Bounds on the lowest ²B₂ and ⁴B₂ levels of LiH₄⁴⁺ (zigzag, R = 1.5 bohr)

Three electrons move in the continuum around fixed nuclei: H(1), H(2), Li, H(3) and H(4) form a planar zigzag with bonds R and angles of 120°, where R = 1.5. In atomic units Ĥ = h₁ + h₂ + h₃ + 1/r₁₂ + 1/r₁₃ + 1/r₂₃, with h = −∇²/2 − 1/r_H(1) − 1/r_H(2) − 3/r_Li − 1/r_H(3) − 1/r_H(4). Energies omit the nuclear repulsion, 2·1/1.5 + 2·3/1.5 + 1/2.598 + 2·3/2.598 + 2·1/3.969 + 1/5.196 ≈ 8.724. The point group is C2v, with H(1) at (0, −2.60, −0.21), H(2) at (0, −1.30, 0.54) and Li at (0, 0, −0.21) and the others placed by symmetry. In each of the sectors ²B₂ (transforming like y) and ⁴B₂, the levels are E₀ ≤ E₁ ≤ …, with each multiplet counted once. Enclose E₀.

Bounds are rounded outwards (lower ones and ρ down, upper ones up). Percentage gaps come from the printed numbers.

The simplest bound unites the centres. With the hydrogen-like g_A = −∇²/2 − 7/r_A, h = (1/7)g_H(1) + (1/7)g_H(2) + (3/7)g_Li + (1/7)g_H(3) + (1/7)g_H(4), so dropping the repulsion and filling each g's shells gives at least −55.125 for doublets (1s² 2s) and −36.75 for quartets (1s 2s 2p). The states of h below −1.02 are counted by the eigenvalues above 1 of its Birman–Schwinger kernel. Expanding that in 1925 Sturmians, with a bound on the rest, shows that eigenvalue number 34 is at most 0.987, so there are only 33: 14×a₁ + 8×b₂ + 7×b₁ + 4×a₂. Gaussian orbitals |i⟩ approximate those, and 2×b₂ + 4×a₁ + b₁ more allow for correlation. Bounds on their residuals prove h ≥ Σ eᵢ|i⟩⟨i| − 1.02(1 − P), where P projects on all 40. These are the main ones used below, with their radius about the centre of charge, their mean inverse distance from each kind of centre (which shows where they sit) and their e:

orbital | √⟨r²⟩ | ⟨1/r_H(1)⟩ | ⟨1/r_H(2)⟩ | ⟨1/r_Li⟩ | e
1a₁ | 0.610 | 0.39 | 0.68 | 3.00 | −6.622
1b₂ | 1.59 | 0.48 | 0.89 | 0.78 | −3.585
2a₁ | 1.64 | 0.45 | 0.87 | 0.87 | −3.441
1b₁ | 1.50 | 0.37 | 0.57 | 0.88 | −2.925
3a₁ | 1.8 | 0.47 | 0.54 | 0.78 | −2.901
4a₁ | 2.2 | 0.52 | 0.48 | 0.69 | −2.377
2b₂ | 2.6 | 0.71 | 0.52 | 0.52 | −2.361
3b₂ | 2.1 | 0.41 | 0.61 | 0.62 | −2.238
1a₂ | 2.3 | 0.40 | 0.51 | 0.51 | −2.088
4b₂ | 3.0 | 0.38 | 0.40 | 0.38 | −1.605

Without repulsion a configuration has its bare energy, the sum of its e. Bazley's projection restores part of the repulsion: by Cauchy–Schwarz, 1/r₁₂ is at least the operator that is (Q r₁₂ Q)⁻¹ on a set Q of orbital pairs and 0 elsewhere. One use of it is to split Ĥ into pairs, as half the sum of hᵢ + hⱼ + 2/rᵢⱼ. Each term is then above −8.960 (³B₂) as a triplet and −10.283 (¹A₁) as a singlet. That gives (3/4)(−8.960 − 10.283) ≥ −14.433 for doublets, which have on average 3/2 pairs of each kind, and (3/2)(−8.960) ≥ −13.440 for quartets, whose three pairs are all triplets. With the three projected repulsions kept together, a state with an electron outside P is only known to lie above the other two electrons' bound plus that electron's −1.02. That is a ceiling on the bounds, at −11.672 − 1.02 = −12.692 for doublets and −9.554 − 1.02 = −10.574 for quartets. With all pairs in Q, the sectors with the lowest bounds are:

sector | lowest configuration | bare | configurations | E₀ ≥
²B₂ | (1a₁)² 1b₂ | −6.622 − 6.622 − 3.585 = −16.829 | 5522 | −13.999
²A₁ | (1a₁)² 2a₁ | −6.622 − 6.622 − 3.441 = −16.685 | 5818 | −13.884
²B₁ | (1a₁)² 1b₁ | −6.622 − 6.622 − 2.925 = −16.169 | 5128 | −13.259
²A₂ | (1a₁)² 1a₂ | −6.622 − 6.622 − 2.088 = −15.332 | 4852 | −12.871
⁴B₂ | 1a₁ 1b₂ 2a₁ | −6.622 − 3.585 − 3.441 = −13.648 | 2566 | −12.000
⁴A₁ | 1a₁ 2a₁ 3a₁ | −6.622 − 3.441 − 2.901 = −12.964 | 2558 | −11.310
⁴A₂ | 1a₁ 1b₂ 1b₁ | −6.622 − 3.585 − 2.925 = −13.132 | 2348 | −11.308
⁴B₁ | 1a₁ 2a₁ 1b₁ | −6.622 − 3.441 − 2.925 = −12.988 | 2408 | −11.216

The next bare energies in ²B₂ are (1a₁)² 2b₂ at −15.605, (1a₁)² 3b₂ at −15.482 and (1a₁)² 4b₂ at −14.849. The next bare energies in ⁴B₂ are 1a₁ 1b₂ 3a₁ at −13.108, 1a₁ 1b₂ 4a₁ at −12.584 and 1a₁ 2a₁ 2b₂ at −12.424. With Q limited to pairs of the lowest orbitals (82 s in all), the ceiling and the first two levels' bounds are:

orbitals | ²B₂ ceiling | E₀ ≥ | E₁ ≥ | ⁴B₂ ceiling | E₀ ≥ | E₁ ≥
2 | −12.895 | −14.237 | −14.232 | −11.084 | −13.045 | −12.505
3 | −12.862 | −14.204 | −14.196 | −10.619 | −12.501 | −12.065
4 | −12.859 | −14.201 | −14.194 | −10.619 | −12.501 | −12.065
6 | −12.832 | −14.174 | −14.166 | −10.617 | −12.072 | −11.838
9 | −12.830 | −14.154 | −13.416 | −10.593 | −12.051 | −11.495
13 | −12.822 | −14.144 | −13.408 | −10.591 | −12.036 | −11.427
33 | −12.806 | −14.120 | −13.254 | −10.584 | −12.024 | −11.411
36 | −12.791 | −14.098 | −13.229 | −10.578 | −12.013 | −11.402
40 | −12.692 | −13.999 | −13.129 | −10.574 | −12.000 | −11.389

For a normalized ψ of K symmetrized correlated Gaussians, λ = ⟨Ĥ⟩ is an upper bound and r = (Ĥ − λ)ψ is the residual. If λ < ρ ≤ E₁, then (Ĥ − E₀)(Ĥ − ρ) ≥ 0, which gives Temple's E₀ ≥ λ − ‖r‖²/(ρ − λ). Even with half its kinetic energy, h is certified to stay above −12.9. So with T the electrons' kinetic energy and any s > 0, Ĥ + c ≥ (T + s)/2 for c = 38.7 + s/2. Dividing the product by Ĥ + c discounts the residual's short wavelengths, and gives the weighted bound E₀ ≥ λ − μ(ρ + c)/(ρ − λ) for a certified μ ≥ 2⟨r|(T + s)⁻¹|r⟩. Both norms are rounded up far enough to cover the rounding of λ.

²B₂ has ρ = −13.129, s = 10 and c = 43.7:

K | λ | ‖r‖² | μ | Temple's bound | weighted bound | seconds
2 | −13.511 | 36.2 | 0.421 | −108.3 | −47.204 | 0.2
4 | −13.668 | 25.9 | 0.192 | −61.8 | −24.558 | 0.4
8 | −13.752 | 19.4 | 0.0944 | −44.9 | −18.385 | 1.0
16 | −13.792 | 12.7 | 0.0424 | −33.0 | −15.748 | 2.8
32 | −13.810 | 8.18 | 0.0137 | −25.9 | −14.426 | 11
64 | −13.816 | 4.53 | 0.00427 | −20.41 | −14.007 | 38
128 | −13.8182 | 2.12 | 0.000980 | −16.90 | −13.8617 | 150

In the last row ρ − λ = 0.6892, so the weighted bound subtracts 0.000980·30.571/0.6892 ≤ 0.0435.

⁴B₂ has ρ = −11.389, s = 10 and c = 43.7:

K | λ | ‖r‖² | μ | Temple's bound | weighted bound | seconds
2 | −11.653 | 26.2 | 0.369 | −110.9 | −56.815 | 0.3
4 | −11.808 | 18.5 | 0.135 | −56.0 | −22.219 | 0.6
8 | −11.895 | 13.2 | 0.0766 | −38.0 | −16.787 | 1.2
16 | −11.936 | 8.78 | 0.0344 | −28.0 | −13.968 | 2.8
32 | −11.951 | 5.74 | 0.0121 | −22.2 | −12.647 | 8.7
64 | −11.957 | 3.30 | 0.00387 | −17.77 | −12.178 | 36
128 | −11.9591 | 1.90 | 0.00102 | −15.30 | −12.0170 | 140

In the last row ρ − λ = 0.5701, so the weighted bound subtracts 0.00102·32.311/0.5701 ≤ 0.0579.

Here are the lower bounds together. In brackets is each one's gap to the best upper bound, relative to the ionization energy (the ion's ground energy, from a separate trial function, less this level's upper bound: −11.513 + 13.818 = 2.305 for ²B₂) and the mean electron repulsion (1.526 for ⁴B₂).

method | ²B₂ | ⁴B₂
united centres | −55.125 (1792%) | −36.75 (1625%)
bare | −16.829 (131%) | −13.648 (111%)
pairs | −14.433 (27%) | −13.440 (97%)
Bazley, 40 orbitals | −13.999 (7.8%) | −12.000 (2.7%)
Temple | −16.90 (134%) | −15.30 (219%)
weighted | −13.8617 (1.9%) | −12.0170 (3.8%)
E₀ ∈ | [−13.8617, −13.8182] | [−12.000, −11.9591]

⁴B₂ − ²B₂ is in [1.8182, 1.9026], and the first row whose bound on ⁴B₂ proves that order is "bare". Adding at least 8.724 for the centres puts ²B₂ above −5.138, at least 2.584 above separated ground-state Li⁺ + H + H⁺ + H⁺ + H⁺ (at most −(3 − 5/16)² − 1/2 ≤ −7.722, by a screened 1s² trial function). Adding at least 8.724 for the centres puts ⁴B₂ above −3.276, at least 2.224 above separated ground-state Li²⁺ + H + H + H⁺ + H⁺ (−9/2 − 1/2 − 1/2 = −5.5). With only ²A₁ ≥ −13.884 from Bazley's projection, this does not prove ²B₂ to be the lowest doublet. The lowest quartet is ⁴B₂, as the same methods give ⁴A₁ ≥ −11.310, ⁴A₂ ≥ −11.308 and ⁴B₁ ≥ −11.216. The last trial functions have these means, which are not bounds (Σ runs over the electrons or their pairs, and equivalent centres are averaged):

state | kinetic energy | r₁₂ | Σ1/rᵢⱼ | Σ1/r_H(1) | Σ1/r_H(2) | Σ1/r_Li
²B₂ | 8.155 | 1.67 | 2.663 | 1.329 | 2.157 | 5.888
⁴B₂ | 6.986 | 2.38 | 1.526 | 1.445 | 2.307 | 4.323